A particle on a graph of five sites and six bonds with three leads

A particle hops with amplitude −1 along the bonds 1–2, 1–3, 2–3, 2–4, 3–4, 3–5, and along semi-infinite chains: one at site 1, one at site 3 and one at site 5. The graph's sites have energies ε, and the chains' sites 0. Is the bottom of the spectrum, E₀, a bound state below the band edge −2?
  (a) ε = (0, 0, 0, 0, 0)
  (b) ε = (0, 1, 0, 3, 1)
  (c) ε = (0, 2, 1, 0, 2)
  (d) ε = (2, 1, 2, 1, 0)

Bounds are rounded outwards (lower ones down, upper ones up). Percentages come from the rounded numbers as printed.

(a) No hopping is positive, so for any positive ψ, H minus the ratios Hψ/ψ is a sum of squares. The least ratio is therefore a lower bound, even if ψ is not normalizable. Let ψ change by a factor x with each step out along a chain, where the ratio is then −x − 1/x. With x = 2/5 and ψ = (17, 19, 24, 15, 10), Hψ on the graph is
  −19 − 24 − 34/5 = −249/5, −17 − 24 − 15 = −56, −17 − 19 − 15 − 10 − 48/5 = −353/5, −19 − 24 = −43, −24 − 4 = −28
The least ratio is −56/19 there and −29/10 outside, so E₀ ≥ −56/19 ≥ −2.9474.

For an upper bound, take x = 2/5 and ψ = (6, 6, 8, 5, 3). A chain at site i has the amplitudes ψᵢx, ψᵢx², …, which add ψᵢ²x²/(1 − x²) to the squared norm and −2ψᵢ²x/(1 − x²) to the energy. Over the chains Σψᵢ² = 109, so ⟨H⟩ = [−2(36 + 48 + 48 + 30 + 40 + 24) − 109·(20/21)]/[170 + 109·(4/21)] = −5836/2003 ≤ −2.9136. As that is below −2, the particle binds.

Hence −2.9474 ≤ E₀ ≤ −2.9136, a gap of 3.7% of the trial state's binding energy (2.9136 − 2 = 0.9136). Numerically (uncertified) E₀ ≈ −2.9190, so the lower bound has 84% of the slack.

(b) With x = 1/2 and ψ = (24, 18, 30, 9, 10), Hψ is
  −18 − 30 − 12 = −60, 18 − 24 − 30 − 9 = −45, −24 − 18 − 9 − 10 − 15 = −76, 27 − 18 − 30 = −21, 10 − 30 − 5 = −25
The least ratio is −38/15 there and −5/2 outside, so E₀ ≥ −38/15 ≥ −2.5334.

For an upper bound, take x = 1/2 and ψ = (5, 4, 6, 2, 2). Over the chains Σψᵢ² = 65, so ⟨H⟩ = [−2(20 + 30 + 24 + 8 + 12 + 12) + 16 + 12 + 4 − 65·(4/3)]/[85 + 65·(1/3)] = −5/2 = −2.5. As that is below −2, the particle binds.

Hence −2.5334 ≤ E₀ ≤ −2.5, a gap of 6.7% of the trial state's binding energy (2.5 − 2 = 0.5). Numerically E₀ ≈ −2.5068, so the lower bound has 80% of the slack.

(c) With x = 3/5 and ψ = (25, 16, 25, 18, 7), Hψ is
  −16 − 25 − 15 = −56, 32 − 25 − 25 − 18 = −36, 25 − 25 − 16 − 18 − 7 − 15 = −56, −16 − 25 = −41, 14 − 25 − 21/5 = −76/5
The least ratio is −41/18 there and −34/15 outside, so E₀ ≥ −41/18 ≥ −2.2778.

For an upper bound, take x = 3/5 and ψ = (8, 5, 8, 6, 2). Over the chains Σψᵢ² = 132, so ⟨H⟩ = [−2(40 + 64 + 40 + 30 + 48 + 16) + 50 + 64 + 8 − 132·(15/8)]/[193 + 132·(9/16)] = −2406/1069 ≤ −2.2507. As that is below −2, the particle binds.

Hence −2.2778 ≤ E₀ ≤ −2.2507, a gap of 11% of the trial state's binding energy (2.2507 − 2 = 0.2507). Numerically E₀ ≈ −2.2520, so the lower bound has 95% of the slack.

(d) With x = 1 and ψ = (3, 4, 5, 3, 5), Hψ is
  6 − 4 − 5 − 3 = −6, 4 − 3 − 5 − 3 = −7, 10 − 3 − 4 − 3 − 5 − 5 = −10, 3 − 4 − 5 = −6, −5 − 5 = −10
The least ratio is −2 there and −2 outside, so E₀ ≥ −2. So nothing binds below the band. Long waves on a chain approach −2, so E₀ = −2.